The Hartree–Fock weight in BeS⁺, from energy moments

BeS⁺ has a bond of 1.85 Å, with z pointing from Be to S. Ĥ is the Coulomb Hamiltonian of 7 electrons (12 more are frozen) in 8 orbitals: 5σ² 6σ² 2π³ of Hartree–Fock (ROHF) in cc-pVTZ, and the 4 virtual combinations closest to the ANO-RCC-MB space. Its rounded integrals define a finite-basis problem, not the continuum one. Energies are in mEh, with totals counted from E(ROHF) = −411.855 Eh. The spin-averaged Fock levels are 5σ −1136 (79% on S), 6σ −698 (83% on S), 2π −613/−447, 7σ −276 (96% on Be), 3π −132/−128 and 8σ 139 (65% on Be). Percentages are uncertified weights of orbitals on atoms and, below, of vectors in excitations i → a of the ROHF determinant (only the largest are listed).

ψ is the lowest of 588 ²B₂ states (in C₂v), with energy E₀. Bound w = |⟨Φ|ψ⟩|², for the ROHF determinant Φ, from its Lanczos coefficients a_k (diagonal) and b_k, which encode its energy moments, and a sharp floor under the second level. Bounds are rounded outwards. Widths are taken from the printed bounds; other table entries, intermediate steps and diagnostics use unrounded values.

As exceptions, (V/D)², the share of the variance and the share of the slack come from the printed numbers.

The second ²B₂ level (87% 6σ → 7σ), rounded down, is β = 125. A verified Cholesky factorization of Ĥ − β plus a rank-one term proves that only ψ lies below it (this step needs the whole matrix, and is not timed below). So w is Φ's whole weight below 125. These are the heaviest excitations in ψ, each with the norm V and mean energy D of its part of ĤΦ, and the first-order weight (V/D)² (all uncertified):
excitation | coupling V | energy D | (V/D)² | weight in ψ
2π² → 3π² | 65 | 765 | 0.0072 | 0.0088
2π → 3π | 9 | 233 | 0.0015 | 0.0079
6σ 2π → 7σ 3π | 52 | 755 | 0.0047 | 0.0077
6σ 2π → 3π 8σ | 72 | 965 | 0.0056 | 0.0058
6σ → 7σ | 4 | 212 | 0.00036 | 0.0036

Their V² make up 44% of the variance, b₁² = 166.41². With a₁ = 0, Cantelli's inequality gives w ≥ 125²/(125² + 166.41²) ≈ 0.360. Next, a₂ = 1171.00, so the Ritz values are 585.5 ∓ √(585.5² + 166.41²) = −23.19 and 1194.19. As E₀ is below the first, averaging (Ĥ − 1194.19)² in Φ gives w ≤ (166.41² + 1194.19²)/1217.38² ≈ 0.981 (Gauss). For the other side, the pivots of the Lanczos matrix minus β start from d₁ = −125, with d₂ = 1171.00 − 125 + 166.41²/125 = 1267.5. Closing the chain with a* = β + b₂²/d₂ = 125 + 557.52²/1267.5 = 370.2 makes β an eigenvalue, with the levels −55.7, 125 and 1471.9 (Gauss–Radau) and the lowest eigenvector (1, −0.3348, 0.4383). No spectrum with these moments has less weight below β (Chebyshev–Markov–Stieltjes), so w ≥ 1/(1 + 0.3348² + 0.4383²) ≈ 0.766.

Repeating this for 10 steps (5 ms to find a_k and b_k), the lowest levels also enclose E₀ (Lehmann, Ritz). The last column uses the uncertified w = 0.95301:
k | a_k | b_k | d_k | a* | E₀ ≥ | E₀ ≤ | w ≥ | w ≤ | width/(1 − w)
1 | 0 | 166 | −125 | −97 | −221.6 | 0 | 0.360 | 1 | 14
2 | 1171 | 558 | 1268 | 370 | −55.8 | −23.1 | 0.766 | 0.981 | 4.6
3 | 1727 | 954 | 1357 | 796 | −37.2 | −27.1 | 0.885 | 0.972 | 1.9
4 | 2450 | 1427 | 1654 | 1356 | −32.9 | −28.3 | 0.922 | 0.967 | 0.96
5 | 3070 | 1797 | 1714 | 2009 | −31.6 | −29.0 | 0.934 | 0.963 | 0.62
6 | 4112 | 2053 | 2102 | 2129 | −30.9 | −29.4 | 0.941 | 0.960 | 0.40
7 | 4256 | 1861 | 2127 | 1753 | −30.53 | −29.76 | 0.946 | 0.958 | 0.26
8 | 3361 | 1559 | 1608 | 1637 | −30.34 | −29.93 | 0.9487 | 0.9555 | 0.14
9 | 3440 | 1407 | 1803 | 1223 | −30.22 | −30.02 | 0.9507 | 0.9543 | 0.077
10 | 3140 | 1455 | 1917 | 1230 | −30.144 | −30.056 | 0.9520 | 0.9538 | 0.038

At k = 3, 78% of the slack is in the lower bound, whose spectrum puts 0.096 at 125. The true second level has 0.0029, and the heaviest excited levels have 0.0029 at 126 (87% 6σ → 7σ), 0.011 at 253 (78% 2π → 3π) and 0.0030 at 786 (50% 6σ² → 3π²), uncertified. Lowering β to 47 or 1 would leave w ≥ 0.709 or 0.270. Knowing E₀ = −30.10 would give Eckart's w ≥ 125/155.10 ≈ 0.805, and Gordon's w ≤ 1/(1 + (30.10/166.41)²) ≈ 0.969, and then [0.926, 0.961] at k = 2, [0.944, 0.958] at k = 3 and [0.9485, 0.9551] at k = 4.

Varying Be–S, with new orbitals each time:
Be–S | b₁ | a₂ | b₂ | β | w ≥ (Cantelli) | w at k = 2 | w later | heaviest excitation
1.60 Å | 164 | 1300 | 591 | 158 | 0.480 | [0.837, 0.985] | [0.9647, 0.9695] at k = 7 | 1.1% 2π² → 3π²
1.85 Å | 166 | 1171 | 558 | 125 | 0.360 | [0.766, 0.981] | [0.9507, 0.9543] at k = 9 | 0.88% 2π² → 3π²
2.20 Å | 162 | 946 | 504 | 79 | 0.191 | [0.599, 0.973] | [0.9145, 0.9194] at k = 11 | 1.5% 2π → 3π
2.50 Å | 158 | 775 | 452 | 47 | 0.081 | [0.420, 0.964] | [0.8663, 0.8707] at k = 14 | 3.4% 6σ² → 7σ²
3.00 Å | 157 | 617 | 404 | 5 | 0.001 | [0.134, 0.946] | [0.7539, 0.7587] at k = 16 | 11% 6σ² → 7σ²

So w falls at each step from 1.60 Å to 3.00 Å.